Ground-state bootstrap of two coupled Kerr oscillators with two-photon driving

Bosonic modes a and b have, with no cut-off on the number of quanta,
  H = a†²a² − a†a − 2(a†² + a²) + b†²b² − b†b − 2(b†² + b²) + 0.5(a†²b + b†a²).
Bound its lowest eigenvalue E₀ on both sides.

Bounds, including derived ones, are rounded outwards (lower ones down, upper ones up). Widths and growth factors come from the printed numbers, and keep two significant digits.

Means are taken in a ground state, averaged over a → −a and complex conjugation, so they are real. The equations of motion are
  [a, H] = 2a†a² + a†b − 4a† − a
  [b, H] = 2b†b² + 0.5a² − 4b† − b
Stationarity, ⟨[O, H]⟩ = 0, gives
  O = b: 2⟨b†b²⟩ + 0.5⟨a²⟩ − 5⟨b⟩ = 0
  O = a²: 4⟨a†a³⟩ + 2⟨a†ab⟩ − 8⟨a†a⟩ + ⟨b⟩ − 4 = 0
  O = b²: 4⟨b†b³⟩ + ⟨a²b⟩ − 8⟨b†b⟩ − 4 = 0
  O = b†a²: 4⟨a†b†a³⟩ − 2⟨b†²a²b⟩ − 0.5⟨a†²a²⟩ + 2⟨a†b†ab⟩ + 4⟨a²b⟩ + ⟨b†a²⟩ − 8⟨a†ab⟩ + ⟨b†b⟩ − 4⟨b⟩ = 0
No operator lowers the ground energy, so ⟨O†[H, O]⟩ ≥ 0:
  O = a: −2⟨a†²a²⟩ − ⟨b†a²⟩ + 4⟨a²⟩ + ⟨a†a⟩ ≥ 0
  O = a†: 2⟨a†²a²⟩ + ⟨b†a²⟩ − 4⟨a²⟩ + 3⟨a†a⟩ − 1 ≥ 0
  O = b: −2⟨b†²b²⟩ − 0.5⟨b†a²⟩ + 4⟨b²⟩ + ⟨b†b⟩ ≥ 0
  O = b†: 2⟨b†²b²⟩ + 0.5⟨b†a²⟩ − 4⟨b²⟩ + 3⟨b†b⟩ − 1 ≥ 0
  O = a†a: −2⟨b†a²⟩ + 8⟨a²⟩ ≥ 0
  O = a†b: 2⟨a†²b†a²b⟩ − 2⟨a†b†²ab²⟩ − 0.5⟨a†b†a³⟩ + ⟨b†²a²b⟩ − 4⟨b†a²b⟩ + 4⟨a†ab²⟩ + 4⟨a†b†ab⟩ − 2⟨b†²b²⟩ − 0.5⟨b†a²⟩ + 4⟨b²⟩ ≥ 0

For a short certificate, H equals −17.58 + v†Gv, where the positive pivots of G's Gaussian elimination show that it is a sum of squares:
  v = (b², a², b†b, a†a, a†², b, b†, 1), G = [0.1757, 0, 0, 0, 0, 0.0384, 0, −0.4552; 0, 0.7832, −0.0087, 0.07262, 0, 0.4849, −0.0025, −2.013; 0, −0.0087, 0.8243, 0, 0.0087, −1.1504, 1.112, −2.618; 0, 0.07262, 0, 0.1875, −0.07262, 0.0076, −0.0076, −0.65235; 0, 0, 0.0087, −0.07262, 0.0293, 0.0025, 0.0151, 0.15824; 0.0384, 0.4849, −1.1504, 0.0076, 0.0025, 1.9107, −1.5448, 2.421; 0, −0.0025, 1.112, −0.0076, 0.0151, −1.5448, 1.501, −3.533; −0.4552, −2.013, −2.618, −0.65235, 0.15824, 2.421, −3.533, 16.0204], pivots ≈ 0.18, 0.78, 0.82, 0.18, 2.7×10⁻⁵, 0.0041, 3.3×10⁻⁴, 0.0083
So E₀ ≥ −17.58.

By themselves, squares O†O with O above degree 2 add nothing, since their leading terms can't cancel. They count in the rows that impose both ⟨O†O⟩ ≥ 0 and ⟨O†[H, O]⟩ ≥ 0. The table has the least and greatest ⟨H⟩ that the constraints allow, for all O up to a degree, from exactly checked semidefinite duals. The width between them is relative to 0.136, the best upper bound's gain over the best coherent state, whose energy is about −17.330.

constraints | free moments | lower | upper | width | seconds
squares only | 21 | −17.550 | none | — | 0.03
both, degree 2 | 31 | −17.550 | −5.696 | 87 | 0.09
both, degree 3 | 69 | −17.534 | −9.290 | 61 | 0.5
both, degree 4 | 127 | −17.466040 | −16.844 | 4.6 | 5
both, degree 5 | 209 | −17.465998917 | −17.4628 | 0.024 | 54

A trial state with 30 oscillator states a mode gives E₀ ≤ −17.465998915. With constraints left out at degree 4, each bound's distance from the opposite end of the best interval, [−17.465998917, −17.465998915], grows by the factor in brackets:

restriction | lower | upper
O above degree 2 only annihilates | −17.542 (×1800) | −9.279 (×13)
O above degree 2 has at most one creation operator | −17.4679 (×46) | −9.607 (×13)
no O above degree 2 mixes modes | −17.4693 (×80) | −9.334 (×13)
⟨O†[H, O]⟩ ≥ 0 only to degree 3, stationarity kept | −17.46612 (×2.9) | −15.770 (×2.7)
⟨O†O⟩ only to degree 3 | −17.484 (×440) | −9.342 (×13)

With ⟨H⟩ at most the trial state's energy, the constraints bound other means, beside uncertified values.

mean of | certified at degree 4 | an optimum with squares only
a†a | [3.41837, 3.41848] | 3.49
b†b | [3.07730, 3.07733] | 3.08
a†²a² | [11.3639, 11.3650] | 11.28
a†² + a² | [6.73437, 6.73469] | 6.71
a†b†ab | [10.45055, 10.45090] | 10.67

The best coherent state, rounded to a = −1.8 and b = −1.7, gives E₀ ≤ −17.308. The ratio ⟨a†²a²⟩/⟨a†a⟩² is in [0.9724, 0.9726], so the number distribution is narrower than Poisson's. The covariance of a†a and b†b is negative, in [−0.06925, −0.06845].